Excited levels of the log-cosh potential, bounded by tangent power laws

In the continuum in three dimensions, H = −∇² + V(r) (ħ = 1, mass ½), with V(r) = 20 ln(cosh(r)). A level (n,ℓ) has n radial nodes and angular momentum ℓ. Bound (0,5), (1,4), (3,1), (0,6), (2,3), (4,0), (1,5), (3,4) and (0,12), with errors relative to each level's kinetic energy.

Bounds are rounded outwards (lower ones down, upper ones up). Errors and gaps come from the printed numbers.

Here V′ = 20 sinh(r)/cosh(r) is positive, and V″ = 20(1 − sinh²(r)/cosh²(r)). If V is a convex function of h(r), each tangent c + a h lies below V and bounds every level from below, by min–max. Concavity gives upper bounds. Any contact radius t is valid. The tables round the best t, and give the tangent's a and c, the level in the potential a h, and the bound that results. Errors are measured from the middle of the node count's intervals, in the last table.

For h = −1/r, rV″ + 2V′ = 20(r + 2 sinh(r)/cosh(r) − r sinh²(r)/cosh²(r)) is positive, so V is convex in h. Then a = 20t² sinh(t)/cosh(t) and c = 20(ln(cosh(t)) + t sinh(t)/cosh(t)). The Coulomb levels give E ≥ c − 0.25a²/N², with N = n + ℓ + 1. This is best where t³V′ = 20t³ sinh(t)/cosh(t) equals 2N².
level | N | t | a | c | level of a h | lower | error
(0,5) | 6 | 1.58 | 45.86 | 47.60 | −14.61 | 32.9 | 13%
(1,4) | 6 | 1.58 | 45.86 | 47.60 | −14.61 | 32.9 | 36%
(3,1) | 5 | 1.41 | 35.29 | 40.52 | −12.45 | 28.0 | 82%
(0,6) | 7 | 1.73 | 56.21 | 53.85 | −16.12 | 37.7 | 11%
(2,3) | 6 | 1.58 | 45.86 | 47.60 | −14.61 | 32.9 | 55%
(4,0) | 5 | 1.41 | 35.29 | 40.52 | −12.45 | 28.0 | 97%
(1,5) | 7 | 1.73 | 56.21 | 53.85 | −16.12 | 37.7 | 31%
(3,4) | 8 | 1.89 | 68.25 | 60.50 | −18.20 | 42.3 | 56%
(0,12) | 13 | 2.6 | 133.72 | 89.68 | −26.45 | 63.2 | 5.8%

For h = r², rV″ − V′ = 20(r − sinh(r)/cosh(r) − r sinh²(r)/cosh²(r)) is negative, so V is concave in h. Then a = 10 sinh(t)/(t cosh(t)) and c = 20 ln(cosh(t)) − 10t sinh(t)/cosh(t). The oscillator gives E ≤ c + M√a, with M = 4n + 2ℓ + 3. This is best where t³V′ = 20t³ sinh(t)/cosh(t) equals 0.5M².
level | M | t | a | c | level of a h | upper | error
(0,5) | 13 | 1.66 | 5.6037 | 4.606 | 30.774 | 35.38 | 3.0%
(1,4) | 15 | 1.81 | 5.237 | 5.71 | 34.33 | 40.1 | 7.9%
(3,1) | 17 | 1.96 | 4.9035 | 6.89 | 37.64 | 44.6 | 13%
(0,6) | 15 | 1.81 | 5.23664 | 5.710 | 34.326 | 40.04 | 2.8%
(2,3) | 17 | 1.96 | 4.9035 | 6.89 | 37.64 | 44.6 | 11%
(4,0) | 19 | 2.1 | 4.621 | 8.06 | 40.84 | 48.9 | 14%
(1,5) | 17 | 1.96 | 4.9035 | 6.89 | 37.64 | 44.6 | 7.5%
(3,4) | 23 | 2.4 | 4.0986 | 10.69 | 46.56 | 57.3 | 12%
(0,12) | 27 | 2.6 | 3.8040 | 12.532 | 52.660 | 65.20 | 1.9%

For h = r, V″ = 20(1 − sinh²(r)/cosh²(r)) is positive, so V is convex in h. Then a = 20 sinh(t)/cosh(t) and c = 20(ln(cosh(t)) − t sinh(t)/cosh(t)). By scaling, E ≥ c + ε a^(2/3), where ε is a node-count bound for −∇² + r.
level | ε | t | a | c | level of a h | lower | error
(0,5) | 6.493 | 1.64 | 18.5495 | −10.745 | 45.499 | 34.75 | 1.2%
(1,4) | 6.9992 | 1.75 | 18.8275 | −11.216 | 49.535 | 38.31 | 3.0%
(3,1) | 7.4056 | 1.85 | 19.035 | −11.59 | 52.80 | 41.2 | 6.3%
(0,6) | 7.1559 | 1.79 | 18.9152 | −11.3713 | 50.8009 | 39.42 | 0.86%
(2,3) | 7.5046 | 1.87 | 19.072 | −11.658 | 53.570 | 41.91 | 4.2%
(4,0) | 7.9441 | 1.98 | 19.25 | −12.00 | 57.06 | 45.0 | 6.7%
(1,5) | 7.6369 | 1.9 | 19.1247 | −11.757 | 54.615 | 42.85 | 2.2%
(3,4) | 9.1683 | 2.3 | 19.602 | −12.747 | 66.653 | 53.90 | 3.0%
(0,12) | 10.644 | 2.6 | 19.78055 | −13.1823 | 77.8509 | 64.668 | 0.15%

A validated node count gives the true levels. They are shown with the gap between the best bounds above, the uncertified kinetic energy and mean radius, and the local power 1 + rV″/V′ there:
level | E between | envelope gap | ⟨T⟩ | ⟨r⟩ | power
(0,5) | 34.924 and 34.925 | 4.2% | 15.1 | 1.64 | 1.25
(1,4) | 38.799 and 38.800 | 11% | 16.4 | 1.76 | 1.21
(3,1) | 42.304 and 42.305 | 19% | 17.5 | 1.85 | 1.18
(0,6) | 39.564 and 39.565 | 3.7% | 16.9 | 1.79 | 1.20
(2,3) | 42.647 and 42.648 | 15% | 17.7 | 1.88 | 1.18
(4,0) | 46.27 and 46.28 | 21% | 18.9 | 1.98 | 1.15
(1,5) | 43.242 and 43.243 | 9.7% | 18.1 | 1.91 | 1.17
(3,4) | 54.555 and 54.556 | 15% | 22.0 | 2.28 | 1.10
(0,12) | 64.7058 and 64.7059 | 2.1% | 25.9 | 2.63 | 1.05

Of the eight steps between these levels in order of energy, the envelopes prove (0,5) < (1,4), (0,6) < (3,1), (1,5) < (4,0), (4,0) < (3,4) and (3,4) < (0,12). Convexity in −1/r itself (Baumgartner–Grosse–Martin) puts (1,4) above (0,5), (2,3) above (1,4), (4,0) above (3,1) and (1,5) above (0,6), in fact by 3.9, 3.8, 4.0 and 3.7. Concavity in r² puts (1,4) below (0,6), (3,1) below (2,3) and (2,3) below (1,5), in fact by 0.77, 0.34 and 0.60.